Casimir bounds for spins 3/2 on a trivalent cage of 5 quadrilaterals, 2 pentagons and 2 hexagons

All 14 sites have spin s = 3/2. H = Σ J Sᵢ·Sⱼ over 21 bonds:
J = 1 on the path 1–2–…–14, 1–8, 1–10, 2–7, 3–11, 4–12, 5–13, 6–14, 9–14
Bound E₀, the lowest of its 2.7×10⁸ energies, by splitting H into solvable pieces.

Bounds are rounded outwards (lower ones down, upper ones up). Gaps, the slack and its shares come from the printed numbers.

If H is a sum of pieces, E₀ is at least the sum of their lowest eigenvalues. S(A) sums the spins on the sites A, so S(A)² = Σ s(s+1) + 2Σ Sᵢ·Sⱼ. Two such spins of sizes a and b, coupled to c (written a ⊗ b → c), have S(A)·S(B) = [c(c+1) − a(a+1) − b(b+1)]/2. Images are under the 4 symmetries generated by (2 10)(3 11)(4 12)(5 13)(6 14)(7 9) and (1 8)(2 7)(3 6)(4 5)(9 10)(11 14)(12 13).

Minimizing each bond, E₀ ≥ −21×(3/2)×(3/2 + 1) = −78.75. That would need S₁·S(2,8,10) = −3×3.75 = −11.25, below its minimum −8.25.

A star is a site with some of its neighbours. A linear program shares the couplings among stars:
  0.5 S₁·S(2,8,10) ≥ −0.5×(3/2)×(9/2 + 1) = −4.125; likewise S₈·S(1,7,9)
  0.5 S₂·S(1,3,7) ≥ −0.5×(3/2)×(9/2 + 1) = −4.125; likewise S₇·S(2,6,8), S₉·S(8,10,14) and S₁₀·S(1,9,11)
  0.5 S₃·S(2,4,11) ≥ −0.5×(3/2)×(9/2 + 1) = −4.125; likewise S₆·S(5,7,14), S₁₁·S(3,10,12) and S₁₄·S(6,9,13)
  0.5 S₄·S(3,5,12) ≥ −0.5×(3/2)×(9/2 + 1) = −4.125; likewise S₅·S(4,6,13), S₁₂·S(4,11,13) and S₁₃·S(5,12,14)
Pairs in several pieces get their full J: 2×0.5 = 1 on 1–2, 1–8, 2–3, 2–7, 3–4, 3–11, 4–5, 4–12 (and pairs equivalent by symmetry). So E₀ ≥ −2×4.125 − 4×4.125 − 4×4.125 − 4×4.125 = −57.75. Bicliques such as S(1,7)·S(2,8) gain nothing.

Any state's mean energy bounds E₀ from above. A collinear state with 2, 4, 6, 8, 9, 11, 13 down frustrates 1–10, 8–9 and gives −19×2.25 + 2×2.25 = −38.25. In a coupled state Sᵢ acts as gᵢS(A) (projection theorem), with g = 1 at first. Joining A to B adds the energy K times the product S(A)·S(B), where K = Σ J gᵢgⱼ over the bonds between them:
  Align S(1,9) to 3: g = 1/2.
  Align S(2,8) to 3: g = 1/2.
  Align S(3,7) to 3: g = 1/2.
  Align S(4,11,13) to 9/2: g = 1/3.
  Align S(5,14) to 3: g = 1/2.
  S(4,11,13) with S₁₂, 9/2 ⊗ 3/2 → 3: product (12 − 24.75 − 3.75)/2 = −8.25, K = 3×1×(1/3) = 1, energy −8.25; g scales by (24.75 − 8.25)/12 = 11/8 and −3/8.
  S(4,11,12,13) with S₆, 3 ⊗ 3/2 → 9/2: product (24.75 − 12 − 3.75)/2 = 4.5, K = 0, energy 0; g scales by (12 + 4.5)/24.75 = 2/3 and 1/3.
  S(1,9) with S₁₀, 3 ⊗ 3/2 → 3/2: product (3.75 − 12 − 3.75)/2 = −6, K = 2×1×(1/2) = 1, energy −6; g scales by (12 − 6)/3.75 = 8/5 and −3/5.
  S(4,6,11,12,13) with S(5,14), 9/2 ⊗ 3 → 3/2: product (3.75 − 24.75 − 12)/2 = −16.5, K = 3×1×(11/36)×(1/2) + 2×1×(1/3)×(1/2) = 19/24, energy −13.0625; g scales by (24.75 − 16.5)/3.75 = 11/5 and −6/5.
  S(3,7) with S(4,5,6,11,12,13,14), 3 ⊗ 3/2 → 3/2: product (3.75 − 12 − 3.75)/2 = −6, K = 2×1×(1/2)×(121/180) + 1×(1/2)×(11/15) = 187/180, energy −187/30; g scales by (12 − 6)/3.75 = 8/5 and −3/5.
  S(1,9,10) with S(2,8), 3/2 ⊗ 3 → 3/2: product (3.75 − 3.75 − 12)/2 = −6, K = 3×1×(1/2)×(4/5) = 1.2, energy −7.2; g scales by (3.75 − 6)/3.75 = −3/5 and 8/5.
  S(1,2,8,9,10) with S(3…7,11,12,13,14), 3/2 ⊗ 3/2 → 0: product (0 − 3.75 − 3.75)/2 = −3.75, K = 3×1×(4/5)×(4/5) + 1×(−12/25)×(9/25) + 1×(−121/300)×(9/25) = 1.602, energy −6.0075.
So E₀ ≤ −8.25 − 6 − 13.0625 − 187/30 − 7.2 − 6.0075 = −7013/150, with S = 0.

method | certified E₀ | relative gap to −51.538
21 bonds | ≥ −78.750 | 53%
+ 56 stars | ≥ −57.750 | 12%
+ 5 bicliques | ≥ −57.750 | 12%
+ mixtures of S(A)², S(B)², S(A)·S(B) on pairs, ≤ 6 connected sites, stars or bicliques (0.4 s) | ≥ −56.140 | 8.9%
SDP, ⟨O†O⟩ ≥ 0 for O linear in the spins (28 moments, <0.1 s) | ≥ −71.216 | 38%
SDP, O quadratic (1127 moments, 2 s) | ≥ −52.376 | 1.6%
collinear | ≤ −38.250 | 26%
coupled | ≤ −46.753 | 9.3%
matrix-product state (80 multiplets kept, S = 0, 2 s) | ≤ −51.538 | 0

Uncertified ⟨Sᵢ·Sⱼ⟩, averaged over images, in the matrix-product state (coupled state in brackets): −2.18 (−2.55) on 1–2, −2.83 (−2.40) on 1–8, −2.09 (−0.85) on 2–3, −2.79 (−2.70) on 2–7, −2.65 (−2.51) on 3–4, −2.46 (−2.38) on 3–11, −2.62 (−2.64) on 4–5, −2.65 (−2.64) on 4–12. The last split's slack, −51.538 + 57.75 = 6.212, divides among its pieces by how far their means in that state (from unrounded correlations) exceed their minima:
piece | mean | minimum | share with images
0.5 S₂·S(1,3,7) | −3.53 | −4.125 | 38%
0.5 S₃·S(2,4,11) | −3.60 | −4.125 | 34%
0.5 S₁·S(2,8,10) | −3.60 | −4.125 | 17%
0.5 S₄·S(3,5,12) | −3.956 | −4.125 | 11%